Weighted cluster bounds for the Hubbard model of poly(1,4-fulvenylene azomethine)

An infinite chain of C7H5N units is modelled by one π orbital on each of the sites A, B, C, D, E, F, G (carbon); L (imine nitrogen). Each cell's bonds, with the far end's cell offset in brackets, are of nine types:
  α: A–B, with t = 2.6
  β: C–D, with t = 2.6
  γ: E–F, with t = 2.6
  δ: G–L, with t = 2.6
  ζ: A–E, with t = 2.2
  θ: B–C, with t = 2.2
  ι: D–E, with t = 2.2
  ν: D–G, with t = 2.2
  ξ: L–A(1), with t = 2.2
Coordination numbers are 3 for A, D and E, 2 for B, C, G and L, and 1 for F.

  H = −Σ_bonds t T_ij + Σ_sites [(U/2) q_i² + ε q_i],

with T_ij = Σ_σ (c†_iσ c_jσ + h.c.) and q_i = n_i − 1. Here U = 8; ε = 0 on A, B, C, D, E, F and G; ε = −1.2 on L. Energies are in eV. There are n = 9/8 electrons per site, or 9 per cell (the neutral chain has 8 per cell, so it is doped), and e is the ground-state energy per site. How well do clusters of 2 to 7 sites, and stars, bound e from below?

Bounds are rounded outwards (lower ones down, upper ones up), and levels are rounded down unless marked “about”. Unless stated otherwise, gaps and percentages come from the printed numbers.

Single bonds. Sharing each site's terms equally among its bonds writes H − μ Σ q_i, with μ = 5.4, as a sum of two-site operators h.
  α, 1 per cell (1 = A, 2 = B): h = −2.6 T_12 + (4/3) q_1² + 2 q_2² − 1.8 q_1 − 2.7 q_2. Its lowest level, with two electrons, is −3.8335.
  β, 1 per cell (1 = C, 2 = D): h = −2.6 T_12 + 2 q_1² + (4/3) q_2² − 2.7 q_1 − 1.8 q_2. Its lowest level, with two electrons, is −3.8335.
  γ, 1 per cell (1 = E, 2 = F): h = −2.6 T_12 + (4/3) q_1² + 4 q_2² − 1.8 q_1 − 5.4 q_2. Its lowest level, with two electrons, is −3.6088.
  δ, 1 per cell (1 = G, 2 = L): h = −2.6 T_12 + 2(q_1² + q_2²) − 2.7 q_1 − 3.3 q_2. Its lowest level, with three electrons, is −1 − 0.1√685 ≥ −3.6173.
  ζ, 1 per cell (1 = A, 2 = E): h = −2.2 T_12 + (4/3)(q_1² + q_2²) − 1.8(q_1 + q_2). Its lowest level, with two electrons, is 4/3 − (2/15)√1189 ≥ −3.2643.
  θ, 1 per cell (1 = B, 2 = C): h = −2.2 T_12 + 2(q_1² + q_2²) − 2.7(q_1 + q_2). Its lowest level, with three electrons, is −2.9.
  ι, 1 per cell (1 = D, 2 = E): the same h as ζ.
  ν, 1 per cell (1 = D, 2 = G): h = −2.2 T_12 + (4/3) q_1² + 2 q_2² − 1.8 q_1 − 2.7 q_2. Its lowest level, with two electrons, is −3.0796.
  ξ, 1 per cell (1 = L, 2 = A): h = −2.2 T_12 + 2 q_1² + (4/3) q_2² − 3.3 q_1 − 1.8 q_2. Its lowest level, with two electrons, is −3.1533.
A cell has ⟨Σ q_i⟩ = 1, so e ≥ [−3.8335 − 3.8335 − 3.6088 − 3.6173 − 3.2643 − 2.9 − 3.2643 − 3.0796 − 3.1533 + 5.4]/8 ≥ −3.1444.

Stars. Give each site its own terms, with μ = 1.5, and half of each of its bonds. Its neighbours then enter through a single orbital 2, with hopping ½√(Σt²).
  A: Σt² = 2.6² + 2 × 2.2², so h = −√4.11 T_12 + 4 q_1² − 1.5 q_1, with lowest level −2.6185 at N = 2.
  B: Σt² = 2.6² + 2.2², so h = −√2.9 T_12 + 4 q_1² − 1.5 q_1, with lowest level −2.0449 at N = 2.
  C: Σt² = 2.6² + 2.2², so h = −√2.9 T_12 + 4 q_1² − 1.5 q_1, with lowest level −2.0449 at N = 2.
  D: Σt² = 2.6² + 2 × 2.2², so h = −√4.11 T_12 + 4 q_1² − 1.5 q_1, with lowest level −2.6185 at N = 2.
  E: Σt² = 2.6² + 2 × 2.2², so h = −√4.11 T_12 + 4 q_1² − 1.5 q_1, with lowest level −2.6185 at N = 2.
  F: Σt² = 2.6², so h = −1.3 T_12 + 4 q_1² − 1.5 q_1, with lowest level −1.3665 at N = 2.
  G: Σt² = 2.6² + 2.2², so h = −√2.9 T_12 + 4 q_1² − 1.5 q_1, with lowest level −2.0449 at N = 2.
  L: Σt² = 2.6² + 2.2², so h = −√2.9 T_12 + 4 q_1² − 2.7 q_1, with lowest level −2.2709 at N = 2.
So e ≥ [−2.6185 − 2.0449 − 2.0449 − 2.6185 − 2.6185 − 1.3665 − 2.0449 − 2.2709 + 1.5]/8 ≥ −2.0160.

Upper bounds come from trial states. Uncorrelated sites, filled at random so as to minimize just the on-site terms, have energy 0.35. A Hartree–Fock state (local spins up to 0.39, a net spin of 0.06 per site) gives e ≤ −1.2054. Matrix-product states of bond dimension 16, 40 and 100 give e ≤ −1.4873, −1.5180 and −1.5222. A gap is the distance from a lower bound to −1.5222, relative to the energy 0.35 + 1.5222 = 1.8722 gained over the uncorrelated sites.

Anderson's clusters. Averaging a ground state over the lattice's symmetries keeps its energy and gives equivalent terms equal means. So if a cluster operator h has the same total coefficient, for each type of term, as one cell of H − μ Σ q_i, then 8e − μ = ⟨h⟩, which is at least the lowest level λ of h over all sectors of particle number and Sᶻ. Each bound has its own best μ, and a cluster's means refer to a mixture of the lowest states of h with the right density. Several clusters (I, II, …) may share h, and then their λ add. In equal sharing, each of them counts once for every symmetric copy that it has per cell. The table gives the lower bound on e when each total is shared equally, and when the shares are optimized. Sites are named by position, so B1 is site B of cell 1.
row | sites | shape | bonds | largest sector | equal weights | optimized | gap | seconds
(a) | A0 D0 E0 F0; A0 B0 C0 D0; D0 G0 L0 A1 | star; path; path | 1γ 1ζ 1ι; 1α 1β 1θ; 1δ 1ν 1ξ | 36 | −2.0197 | −1.9639 | 24% | 0.3
(b) | A0 B0 C0 D0 E0; D0 E0 F0 G0 L0; L0 A1 B1 E1 F1 | 5-ring; path; tree | 1α 1β 1ζ 1θ 1ι; 1γ 1δ 1ι 1ν; 1α 1γ 1ζ 1ξ | 100 | −2.0052 | −1.8757 | 19% | 0.7
(c) | A0 B0 C0 D0 E0; C0 D0 G0 L0 A1; L0 A1 B1 E1 F1 | 5-ring; path; tree | 1α 1β 1ζ 1θ 1ι; 1β 1δ 1ν 1ξ; 1α 1γ 1ζ 1ξ | 100 | −2.0470 | −1.9267 | 22% | 0.6
(d) | A0 B0 C0 D0 E0 F0; C0 D0 G0 L0 A1 B1; L0 A1 D1 E1 F1 G1 | 5-ring, one dangling site; path; tree | 1α 1β 1γ 1ζ 1θ 1ι; 1α 1β 1δ 1ν 1ξ; 1γ 1ζ 1ι 1ν 1ξ | 400 | −1.9588 | −1.7247 | 11% | 3
(e) | A0 B0 C0 D0 E0 F0; C0 D0 E0 G0 L0 A1; L0 A1 B1 C1 D1 E1 | 5-ring, one dangling site; tree; 5-ring, one dangling site | 1α 1β 1γ 1ζ 1θ 1ι; 1β 1δ 1ι 1ν 1ξ; 1α 1β 1ζ 1θ 1ι 1ξ | 400 | −1.8376 | −1.6778 | 8.3% | 2
(f) | A0 B0 C0 D0 E0 F0 G0; D0 G0 L0 A1 B1 E1 F1 | 5-ring, two dangling sites; tree | 1α 1β 1γ 1ζ 1θ 1ι 1ν; 1α 1γ 1δ 1ζ 1ν 1ξ | 1225 | −1.7760 | −1.6497 | 6.8% | 4
(g) | A0 B0 C0 D0 E0 F0 G0; D0 G0 L0 A1 B1 C1 E1 | 5-ring, two dangling sites; tree | 1α 1β 1γ 1ζ 1θ 1ι 1ν; 1α 1δ 1ζ 1θ 1ν 1ξ | 1225 | −1.8137 | −1.6424 | 6.4% | 3
With equal weights (c) loses to some smaller cluster. Optimized, (d) with 6 sites beats every equal-weight row.

Number the sites as listed, from 1. Row (a) has bonds γ 34, ζ 13, ι 23 in I, α 12, β 34, θ 23 in II and δ 23, ν 12, ξ 34 in III. In its certificate, at μ = 3.05, h is the sum over rows of the coefficient times the average of the operators.
operators | equal share | mean at equal shares (uncertified) | optimized coefficient, rounded
q_i² on A, total 4:
  I: q_1² | 1/3 | 0.45 | 0.36
  II: q_1² | 1/3 | 0.32 | 1.77
  III: q_4² | 1/3 | 0.34 | 1.87
q_i² on D, total 4:
  I: q_2² | 1/3 | 0.45 | 0.41
  II: q_4² | 1/3 | 0.32 | 1.83
  III: q_1² | 1/3 | 0.31 | 1.76
q_i on A, total −3.05:
  I: q_1 | 1/3 | 0.36 | −0.15
  II: q_1 | 1/3 | −0.13 | −1.85
  III: q_4 | 1/3 | −0.12 | −1.05
q_i on D, total −3.05:
  I: q_2 | 1/3 | 0.36 | −0.18
  II: q_4 | 1/3 | −0.13 | −1.95
  III: q_1 | 1/3 | −0.07 | −0.92
The terms that leave no choice add −2.6 T_34 − 2.2 T_13 − 2.2 T_23 + 4 q_3² + 4 q_4² − 3.05 q_3 − 3.05 q_4 on I; −2.6 T_12 − 2.6 T_34 − 2.2 T_23 + 4 q_2² + 4 q_3² − 3.05 q_2 − 3.05 q_3 on II; −2.6 T_23 − 2.2 T_12 − 2.2 T_34 + 4 q_2² + 4 q_3² − 4.25 q_3 − 3.05 q_2 on III.
With 0, 1, 2, … electrons the lowest levels are about 15.20, 5.00, −2.77, −5.27, −5.735, −5.733, −5.64, −2.47, 2.34 on I; 21.50, 11.22, 2.74, −2.38, −6.849, −6.845, −6.08, −2.89, 1.70 on II; 20.90, 9.98, 1.40, −2.71, −6.179, −6.176, −5.08, −2.02, 2.36 on III. The proved minima give e ≥ [−5.7351 − 6.8487 − 6.1793 + 3.05]/8 ≥ −1.9642. A separate certificate, not shown, has less rounded coefficients, and its own minima over all particle numbers give −1.9639. Equal weights let ⟨q_2⟩ in I exceed ⟨q_4⟩ in II by 0.49, and the optimum brings both to about −0.02.

Reweighting (a) gains 0.0558, or 11% of its gap at equal weights. By the unrounded bounds of separate runs, reweighting only q_i gives 79% of that gain and only q_i² gives 8%.

The gap 0.4417 of (a) splits among the terms of H by the difference of their uncertified means:
term | coefficient per site | mean in the bound | in the best trial state | part of the gap
T_ij on α bonds | −0.325 | 1.6342 | 1.1725 | 0.1501
T_ij on β bonds | −0.325 | 1.6283 | 1.1616 | 0.1517
T_ij on γ bonds | −0.325 | 0.9886 | 1.2062 | −0.0707
T_ij on δ bonds | −0.325 | 0.8891 | 1.3348 | −0.1449
T_ij on ζ bonds | −0.275 | 1.1099 | 0.7928 | 0.0872
T_ij on θ bonds | −0.275 | 0.6612 | 1.0511 | −0.1072
T_ij on ι bonds | −0.275 | 1.1005 | 0.7879 | 0.0860
T_ij on ν bonds | −0.275 | 1.4660 | 0.8117 | 0.1799
T_ij on ξ bonds | −0.275 | 1.3833 | 0.7822 | 0.1653
q_i² on A | 0.5 | 0.2981 | 0.3505 | 0.0262
q_i² on B | 0.5 | 0.3076 | 0.3278 | 0.0101
q_i² on C | 0.5 | 0.3051 | 0.3265 | 0.0107
q_i² on D | 0.5 | 0.2953 | 0.3531 | 0.0289
q_i² on E | 0.5 | 0.4040 | 0.3295 | −0.0373
q_i² on F | 0.5 | 0.3045 | 0.2026 | −0.0510
q_i² on G | 0.5 | 0.3349 | 0.2875 | −0.0237
q_i² on L | 0.5 | 0.3912 | 0.3238 | −0.0337
q_i on L | −0.15 | 0.2694 | 0.1757 | 0.0141

Result: −1.6424 ≤ e ≤ −1.5222 eV, a gap of 6.4%. The lower bound comes from row (g), by a separate certificate that is not shown. The best mean-field energy found, −1.2054, is too high by 0.3168 to 0.4370.